Heat-bath dynamics of sequences of 4 letters with forbidden neighbours

Each site of an infinite chain holds one of a, b, c, d. There may be no string bb, cc or dd. A configuration's weight has a factor 3 for each b. At rate 1 each site is redrawn given all the others. Bound the generator's gap Δ in equilibrium.

All bounds are rounded outwards (lower ones down, upper ones up). The percentage width comes from the printed bounds, as does the percentage after “at least”, which is rounded down.

Minus the generator is H = Σhᵢ, with projectors hᵢ = 1 − (conditional average over site i). In each context, with a dot for that site, the odds of a:b:c:d are
1:3:1:1 in a·a
1:0:1:1 in a·b b·a b·b
1:3:0:1 in a·c c·a c·c
1:3:1:0 in a·d d·a d·d
1:0:0:1 in b·c c·b
1:0:1:0 in b·d d·b
1:3:0:0 in c·d d·c
The moves connect all fillings of 2 or more sites, so only constants are invariant.

Path coupling gives Δ ≥ κ if a one-site difference between two copies always heals faster, by κ, than it spreads. The same update rule extends to forbidden configurations, so the copies may pass through those. The difference heals at rate 1, and spreads at the total variation by which it shifts a neighbour's law. When the site beyond is a, b, c, d, that is:
difference | either side | worst total
a/b | 1/2, 0, 3/5, 3/5 | 6/5
a/c | 1/6, 1/3, 0, 1/5 | 2/3
a/d | 1/6, 1/3, 1/5, 0 | 2/3
b/c | 3/5, 1/3, 3/5, 3/4 | 3/2
b/d | 3/5, 1/3, 3/4, 3/5 | 3/2
c/d | 1/5, 1/2, 1/5, 1/5 | 1
So κ = 1 − 3/2 = −1/2, which fails.

H² is H plus anticommutators, and only nearby ones can be negative. They obey {hᵢ,hⱼ} ≥ −c(hᵢ + hⱼ), with c the largest canonical correlation below 1 between the two sites, given the rest. The leading cases, one for each nonzero value:
context | joint weights | c²
a··a | [[1,3,1,1], [3,0,3,3], [1,3,0,1], [1,3,1,0]] | (25x − 1)(900x² − 301x + 1) = 0, x = 0.331
a··b | [[1,0,1,1], [3,0,3,3], [1,0,0,1], [1,0,1,0]] | (45x − 1)(10x − 1) = 0, x = 1/10
a··c | [[1,3,0,1], [3,0,0,3], [1,3,0,1], [1,3,0,0]] | (75x − 1)(8x − 3) = 0, x = 3/8
b··b | [[1,0,1,1], [0,0,0,0], [1,0,0,1], [1,0,1,0]] | (36x − 1)(4x − 1) = 0, x = 1/4
b··c | [[1,3,0,1], [0,0,0,0], [1,3,0,1], [1,3,0,0]] | 1/15
c··c | [[1,3,0,1], [3,0,0,3], [0,0,0,0], [1,3,0,0]] | 1600x² − 784x + 9 = 0, x = (49 + 8√34)/200
c··d | [[1,3,1,0], [3,0,3,0], [0,0,0,0], [1,3,1,0]] | 9/25
So c ≤ 0.692: H² ≥ (1 − 2c)H has coefficient −0.384 and fails.

The transfer matrix on a, b, c, d is [[1,3,1,1], [1,0,1,1], [1,3,0,1], [1,3,1,0]]. From (x + 1)(x³ − 2x² − 10x − 3) = 0 its top eigenvalue is 4.417, with left vector (1, 1.787, 0.8154, 0.8154) and right (1, 0.5955, 0.8154, 0.8154). Unrounded, these give P(aa) = 0.0667, P(ab) = 0.119, P(ac) = 0.0544, P(ad) = 0.0544, P(ba) = 0.119, P(bc) = 0.0972, P(bd) = 0.0972, P(ca) = 0.0544, P(cb) = 0.0972, P(cd) = 0.0443, P(da) = 0.0544, P(db) = 0.0972, P(dc) = 0.0443, which add up to 1 before rounding.

Upper bounds. A test function Σₓe^(ikx)uₓ gives Δ ≤ f/S, its Dirichlet form over its variance, per site. Below, [w] is 1 where the string w occurs and 0 elsewhere. For u = [b] at k = π, f sums probability × rate × |change|² over one direction of each move that contributes: a(b→a)a 0.0453 × 1/6 × 1; a(b→a)c 0.0369 × 1/5 × 1; a(b→a)d 0.0369 × 1/5 × 1; a(c→b)a 0.0151 × 1/2 × 1; a(c→b)d 0.0123 × 3/5 × 1; a(d→b)a 0.0151 × 1/2 × 1; a(d→b)c 0.0123 × 3/5 × 1; c(b→a)a 0.0369 × 1/5 × 1; c(b→a)c 0.0301 × 1/5 × 1; c(b→a)d 0.0301 × 1/4 × 1; c(d→b)a 0.0123 × 3/5 × 1; c(d→b)c 0.0100 × 3/5 × 1; d(b→a)a 0.0369 × 1/5 × 1; d(b→a)c 0.0301 × 1/4 × 1; d(b→a)d 0.0301 × 1/5 × 1; d(c→b)a 0.0123 × 3/5 × 1; d(c→b)d 0.0100 × 3/5 × 1. S is the Fourier sum of the covariances at all distances, and both come from unrounded values. The best few distinct bounds from each length of string, with k the best multiple of π/2 or π/3 for each u:
u | mean | covariance at distance 0, 1, … | k | S | f | Δ ≤
[b] | 0.314 | 0.215, −0.0983, 0.0463 | π | 0.588 | 0.121 | 0.206
[c] | 0.196 | 0.158, −0.0384, 0.0118 | π | 0.27284 | 0.13041 | 0.478
[a] − [b] | −0.0189 | 0.608, −0.172, 0.0730 | π | 1.227 | 0.4445 | 0.363
[b] − [c] | 0.118 | 0.496, −0.208, 0.0930 | π | 1.26 | 0.308 | 0.245
[ab] | 0.119 | 0.105, −0.0142, 0.00412 | π | 0.1482 | 0.1243 | 0.839
[bc] | 0.0972 | 0.0877, −0.00944, 0.00550 | π | 0.128 | 0.0955 | 0.747
Optimizing u on 2, 3, 4, 5 sites (9, 30, 99, 327 parameters, 0.7 s) gives Δ ≤ 0.198, 0.17955, 0.17934, 0.17933 at k = π.

Lower bounds. Let εₘ be the least nonzero level of m consecutive terms with the worst fixed boundary. Terms more than 1 apart commute, so their products are ≥ 0, and ‖h‖ ≤ 1. Squaring the block and adding its translates, as Knabe did, then gives Δ ≥ (mεₘ − 1)/(m − 1). Gosset and Mozgunov's weights j(m + 1 − j) on the terms give (25/21)(ε₄ − 1/5) at m = 4. A semidefinite program also finds a γ for which H² − γH splits into positive m-term pieces and positive distant products, so Δ ≥ γ.
m | largest matrix | εₘ ≥ | that boundary | Knabe | Gosset–Mozgunov | unknowns in the program | γ | seconds
2 | 13 | 0.3084 | c…c | none | none | 39 | fails (≈ −0.24) | 0.05
3 | 43 | 0.2890 | c…d | none | none | 579 | 0.130 | 0.4
4 | 142 | 0.2581 | c…c | 0.0108 | 0.0691 | 6846 | 0.17869 | 71

So 0.17869 ≤ Δ ≤ 0.17933, a width of 0.36% of the upper bound. The level ε₄ exceeds Δ by at least 43%.